Weighted cluster bounds for the spinless t–V model on the square bilayer at n = 1/2

Spinless fermions move on an infinite two-dimensional lattice with sites A and B in each cell. Each cell's bonds, with the far end's cell offset in brackets, are of two types:
  α: A–A(1,0), B–B(1,0), A–A(0,1), B–B(0,1), with t = 1
  β (between the layers): A–B, with t = 2
Each site has five bonds.

  H = Σ_bonds [−t T_ij + V q_i q_j],

with T_ij = c†_i c_j + h.c. and q_i = n_i − ½. Here V = 2. There are n = 1/2 fermions per site, or 1 per cell, and e is the ground-state energy per site. How well do clusters of 2 to 14 sites bound e from below?

Bounds are rounded outwards (lower ones down, upper ones up), and a tiny safety margin can shift even round values. Unless stated otherwise, gaps and percentages come from the printed numbers.

Single bonds. First write H as a sum of two-site operators h.
  α, 4 per cell: h = −T_12 + 2 q_1 q_2. With N = 0 to 2 fermions the lowest levels are 0.5, −1.5 and 0.5.
  β, 1 per cell: h = −2 T_12 + 2 q_1 q_2. The levels are 0.5, −2.5 and 0.5.
The minima add, so e ≥ [4 × (−1.5) − 2.5]/2 = −4.2500.

Upper bounds come from trial states. Uncorrelated sites, filled at random, have energy 0. A Hartree–Fock state in a doubled cell (densities that differ by up to 0.82 on equivalent sites) gives e ≤ −1.6806. Separate strips holding 13/15 of the bonds, in matrix-product states of bond dimension 50, give e ≤ −1.5483. A gap is the distance from a lower bound to −1.6806, relative to the energy 1.6806 gained over the uncorrelated sites.

Anderson's clusters. Averaging a ground state over the lattice's symmetries keeps its energy and gives equivalent terms equal means. All sites are equivalent. So if a cluster operator h has the same total coefficient, for each type of term, as one cell of H, then 2e = ⟨h⟩, which is at least the lowest level λ of h over all sectors of particle number. Particle–hole symmetry makes a chemical potential unnecessary. A cluster's means refer to the lowest state of h, or to a mixture if there are several. The table gives the lower bound on e when each total is shared equally, and when the shares are optimized. Sites are named by position, so B10 is site B of cell (1,0).
row | sites | shape | bonds | largest sector | equal weights | optimized | gap | seconds
(a) | A00 B00 A01 | path | 1α 1β | 3 | −3.1632 | −3.1632 | 88% | <0.1
(b) | A00 B00 A01 B01 | 4-ring | 2α 2β | 6 | −3.0156 | −3.0156 | 79% | <0.1
(c) | A00 B00 A01 A10 | star | 2α 1β | 6 | −2.3442 | −2.3442 | 39% | <0.1
(d) | A00 B00 A01 B01 A10 | 4-ring, one dangling site | 3α 2β | 10 | −2.4305 | −2.2600 | 34% | <0.1
(e) | A00 A01 B01 A02 A11 | star | 3α 1β | 10 | −2.0983 | −2.0983 | 25% | <0.1
(f) | A00 B00 A01 B01 A10 B10 | two 4-rings | 4α 3β | 20 | −2.4010 | −2.2501 | 34% | <0.1
(g) | A01 A10 A11 B11 A12 A21 | star | 4α 1β | 20 | −1.9821 | −1.9821 | 18% | <0.1
(h) | A00 B00 A01 B01 A10 B10 A11 | three 4-rings | 6α 3β | 35 | −2.0826 | −2.0209 | 20% | <0.1
(i) | A01 B01 A10 A11 B11 A12 A21 | 4-ring, three dangling sites | 5α 2β | 35 | −2.0578 | −1.9113 | 14% | <0.1
(j) | A00 B00 A01 B01 A10 B10 A11 B11 | six 4-rings | 8α 4β | 70 | −2.0149 | −2.0149 | 20% | <0.1
(k) | A01 B01 A10 A11 B11 A12 A21 B21 | two 4-rings, two dangling sites | 6α 3β | 70 | −2.0898 | −1.8682 | 11% | <0.1
(l) | A00 B00 A01 B01 A02 A10 B10 A11 B11 | six 4-rings, one dangling site | 9α 4β | 126 | −1.9617 | −1.9228 | 14% | 0.1
(m) | A01 B01 A10 B10 A11 B11 A12 B12 A21 | three 4-rings, one dangling site | 7α 4β | 126 | −2.0842 | −1.8371 | 9.3% | 0.1
(n) | A00 B00 A01 B01 A02 B02 A10 B10 A11 B11 | seven 4-rings | 10α 5β | 252 | −1.9587 | −1.8680 | 11% | 0.2
(o) | A01 B01 A10 B10 A11 B11 A12 B12 A21 B21 | four 4-rings | 8α 5β | 252 | −2.0858 | −1.8209 | 8.3% | 0.1
(p) | A00 B00 A01 B01 A02 B02 A10 B10 A11 B11 A12 B12 | eleven 4-rings | 14α 6β | 924 | −1.8608 | −1.8061 | 7.5% | 0.4
(q) | A01 B01 A02 A10 B10 A11 B11 A12 B12 A21 B21 A22 | six 4-rings | 12α 5β | 924 | −1.9701 | −1.7851 | 6.2% | 1
(r) | A00 B00 A01 B01 A02 B02 A10 B10 A11 B11 A12 B12 A21 B21 | twelve 4-rings | 16α 7β | 3432 | −1.8630 | −1.7521 | 4.3% | 3
(s) | A01 B01 A02 A10 B10 A11 B11 A12 B12 A13 A20 A21 B21 A22 | seven 4-rings, one dangling site | 15α 5β | 3432 | −1.9249 | −1.7614 | 4.8% | 16
With equal weights (d), (f), (h), (i), (j), (k), (m), (o), (q), (r) and (s) each lose to some smaller cluster. Optimized, (m) with 9 sites beats every equal-weight row. At equal size, optimized (c) beats (b), (e) beats (d), (g) beats (f), (i) beats (h), (k) beats (j), (m) beats (l), (o) beats (n) and (q) beats (p) despite having fewer bonds.

Number the sites as listed, from 1. Row (d) has bonds α 13 15 24, β 12 34. Its optimized weights round to
  h = −1.91 T_13 − 1.71 T_15 − 0.38 T_24 − 1.45 T_12 − 0.55 T_34 + 4.38 q_1 q_3 + 3.48 q_1 q_5 + 0.14 q_2 q_4 + 2.89 q_1 q_2 − 0.89 q_3 q_4.
With 0, 1, 2, … fermions the lowest levels are about 2.50, −4.516, −4.520, −4.520, −4.516, 2.50. The proved minimum gives e ≥ −4.5199/2 ≥ −2.2600.

Row (f) has bonds α 13 15 24 26, β 12 34 56. Its optimized weights round to
  h = −4(T_13 + T_15 + T_24 + T_26)/4 − 1.33 T_12 − 0.67(T_34 + T_56)/2 + 8(q_1 q_3 + q_1 q_5 + q_2 q_4 + q_2 q_6)/4 + 3.33 q_1 q_2 − 1.33(q_3 q_4 + q_5 q_6)/2.
The levels are about 2.50, −2.95, −4.28, −4.500, −4.28, −2.95, 2.50. The proved minimum gives e ≥ −4.5001/2 ≥ −2.2501.

Row (m) has bonds α 15 26 35 46 57 59 68, β 12 34 56 78. In its certificate, h is the sum over rows of the coefficient times the average of the operators.
operators | equal share | mean at equal shares (uncertified) | optimized coefficient, rounded
T_ij on α bonds, total −4:
  T_15, T_35, T_57 | 3/7 | 0.40 | −2.42
  T_26, T_46, T_68 | 3/7 | 0.49 | −0.71
  T_59 | 1/7 | 0.51 | −0.87
T_ij on β bonds, total −2:
  T_12, T_34, T_78 | 3/4 | 0.66 | −0.77
  T_56 | 1/4 | 0.03 | −1.23
q_i q_j on α bonds, total 8:
  q_1 q_5, q_3 q_5, q_5 q_7 | 3/7 | −0.12 | 6.16
  q_2 q_6, q_4 q_6, q_6 q_8 | 3/7 | −0.13 | 1.01
  q_5 q_9 | 1/7 | −0.15 | 0.83
q_i q_j on β bonds, total 2:
  q_1 q_2, q_3 q_4, q_7 q_8 | 3/4 | −0.18 | −1.42
  q_5 q_6 | 1/4 | −0.07 | 3.42
The levels are about 2.50, −3.60, −3.674, −3.667, −3.674, −3.674, −3.667, −3.674, −3.60, 2.50. The proved minimum gives e ≥ −3.6744/2 = −1.8372. A separate certificate, not shown, has less rounded coefficients, and its own minimum over all particle numbers gives −1.8371. Equal weights let ⟨T_12⟩ exceed ⟨T_56⟩ by 0.63, and the optimum brings both to about 0.45.

Reweighting (m) gains 0.2471, or 61% of its gap at equal weights. By the unrounded bounds of separate runs, reweighting only T_ij gives 66% of that gain and only q_i q_j gives 59%.

The gap 0.1565 of (m) splits among the terms of H by the difference of their uncertified means:
term | coefficient per site | mean in the bound | in the best trial state | part of the gap
T_ij on α bonds | −2 | 0.3273 | 0.1801 | 0.2944
T_ij on β bonds | −1 | 0.4477 | 0.4021 | 0.0456
q_i q_j on α bonds | 4 | −0.1425 | −0.1772 | −0.1388
q_i q_j on β bonds | 1 | −0.1647 | −0.2095 | −0.0448
These approximate parts add up to 0.1564.

Result: −1.7521 ≤ e ≤ −1.6806, a gap of 4.3%. The lower bound comes from row (r), by a separate certificate that is not shown.